Which solvable potential comes closest to the Haken exciton potential?

In the continuum in three dimensions, H = −½∇² + V(r) in atomic units, with V(r) = −(1 + 2(e^(−2r) + e^(−4r)))/r. With n radial nodes, bound the levels (n = 0, ℓ = 3), (n = 0, ℓ = 4), (n = 3, ℓ = 0) and (n = 2, ℓ = 3) by pointwise comparison with solvable potentials. Errors, in brackets, are relative to the binding energy.

Bounds are rounded outwards (lower ones down, upper ones up). Errors and the gap come from the printed numbers.

Let U be V plus the centrifugal term. If U − W ≥ c everywhere, min–max puts each level above c plus W's level, and U − W ≤ c puts it below. Each c is proved in interval arithmetic, for rounded parameters. Only some of the forms tried are listed. On each side the last is the best, leaving aside any that barely improves on a simpler one. Errors are measured from the middle of the node count's interval.

For n = 0, ℓ = 3, U = −(1 + 2(e^(−2r) + e^(−4r)))/r + 6/r², and a validated node count gives −0.031250326 < E < −0.031250325.
- The Kratzer form, W = ½[s(s − 1)/r² − b/r], has the level ½[−b²/(2n + 2s)²]. With s = 3.84 and b = 1.87: W = 5.4528/r² − 0.935/r and U − W ≥ −0.001931, tightest at r ≈ 17. Adding ½[−(1.87/7.68)²] ≈ −0.029644 gives E ≥ −0.03158 (1.1%).
- The oscillator form, W = ½[s(s − 1)/r² + b²r²], has the level ½[b(4n + 2s + 1)]. With s = 4 and b = 0.0111: W = 6/r² + 0.000061605r² and U − W ≤ −0.07464, tightest at r ≈ 20. Adding ½[0.0111·9] ≈ 0.04995 gives E ≤ −0.0246 (21%).
- Coulomb, with s = 4 and b = 2: W = 6/r² − 1/r and U − W ≤ 0, tightest at r = ∞. Adding ½[−(2/8)²] ≈ −0.031250000 gives E ≤ −0.03125000 (0.0010%).
- From above, the search found no gain from moving s away from 4 in the Coulomb form.
The gap is 1.1%. This is how far the two best curves lie from U:
r | 7.9 | 12 | 17 | 24 | 32
probability inside r | 2% | 15% | 48% | 85% | 98%
Kratzer, below | 0.002471 | 0.000314 | 0.000001 | 0.000173 | 0.000434
Coulomb, above | 3×10⁻⁸ | 6×10⁻¹² | under 10⁻¹² | under 10⁻¹² | under 10⁻¹²

For n = 0, ℓ = 4, U = −(1 + 2(e^(−2r) + e^(−4r)))/r + 10/r², and a validated node count gives −0.0200000014 < E < −0.0200000013.
- Kratzer, with s = 4.87 and b = 1.91: W = 9.42345/r² − 0.955/r and U − W ≥ −0.000879, tightest at r ≈ 26. Adding ½[−(1.91/9.74)²] ≈ −0.019227 gives E ≥ −0.02011 (0.55%).
- Oscillator, with s = 5 and b = 0.00611: W = 10/r² + 0.00001866605r² and U − W ≤ −0.05013, tightest at r ≈ 30. Adding ½[0.00611·11] ≈ 0.03361 gives E ≤ −0.0165 (18%).
- Coulomb, with s = 5 and b = 2: W = 10/r² − 1/r and U − W ≤ 0, tightest at r = ∞. Adding ½[−(2/10)²] ≈ −0.02000000000 gives E ≤ −0.0200000000 (6.7×10⁻⁶%).

For n = 3, ℓ = 0, U = −(1 + 2(e^(−2r) + e^(−4r)))/r, and a validated node count gives −0.04374 < E < −0.04373.
- The Eckart form, W = ½[s(s − 1)α²/sinh²(αr) − bα coth(αr)], has the level ½[−b²/(2n + 2s)² − α²(n + s)²] if b > 2α(n + s)². With α = 0.19, s = 0.73 and b = 6.11: W = −0.003557655/sinh²(0.19r) − 0.58045 coth(0.19r) and U − W ≥ 0.50729, tightest at r ≈ 10. Adding ½[−(6.11/7.46)² − 0.7087²] ≈ −0.58654 gives E ≥ −0.0793 (81%).
- Coulomb, with s = 1 and b = 2: W = −1/r and U − W ≤ 0, tightest at r = ∞. Adding ½[−(2/8)²] ≈ −0.03125 gives E ≤ −0.0312 (29%).

For n = 2, ℓ = 3, U = −(1 + 2(e^(−2r) + e^(−4r)))/r + 6/r², and a validated node count gives −0.013889083 < E < −0.013889081.
- Kratzer, with s = 3.84 and b = 1.94: W = 5.4528/r² − 0.97/r and U − W ≥ −0.000412, tightest at r ≈ 37. Adding ½[−(1.94/11.68)²] ≈ −0.013794 gives E ≥ −0.01421 (2.3%).
- Oscillator, with s = 4 and b = 0.0016: W = 6/r² + 0.00000128r² and U − W ≤ −0.02051, tightest at r ≈ 73. Adding ½[0.0016·17] ≈ 0.01360 gives E ≤ −0.0069 (50%).
- Coulomb, with s = 4 and b = 2: W = 6/r² − 1/r and U − W ≤ 0, tightest at r = ∞. Adding ½[−(2/12)²] ≈ −0.013888889 gives E ≤ −0.01388888 (0.0015%).

By these comparisons, the step from (n = 3, ℓ = 0) up to (n = 0, ℓ = 3) is between −0.001 and 0.049, which leaves their order open.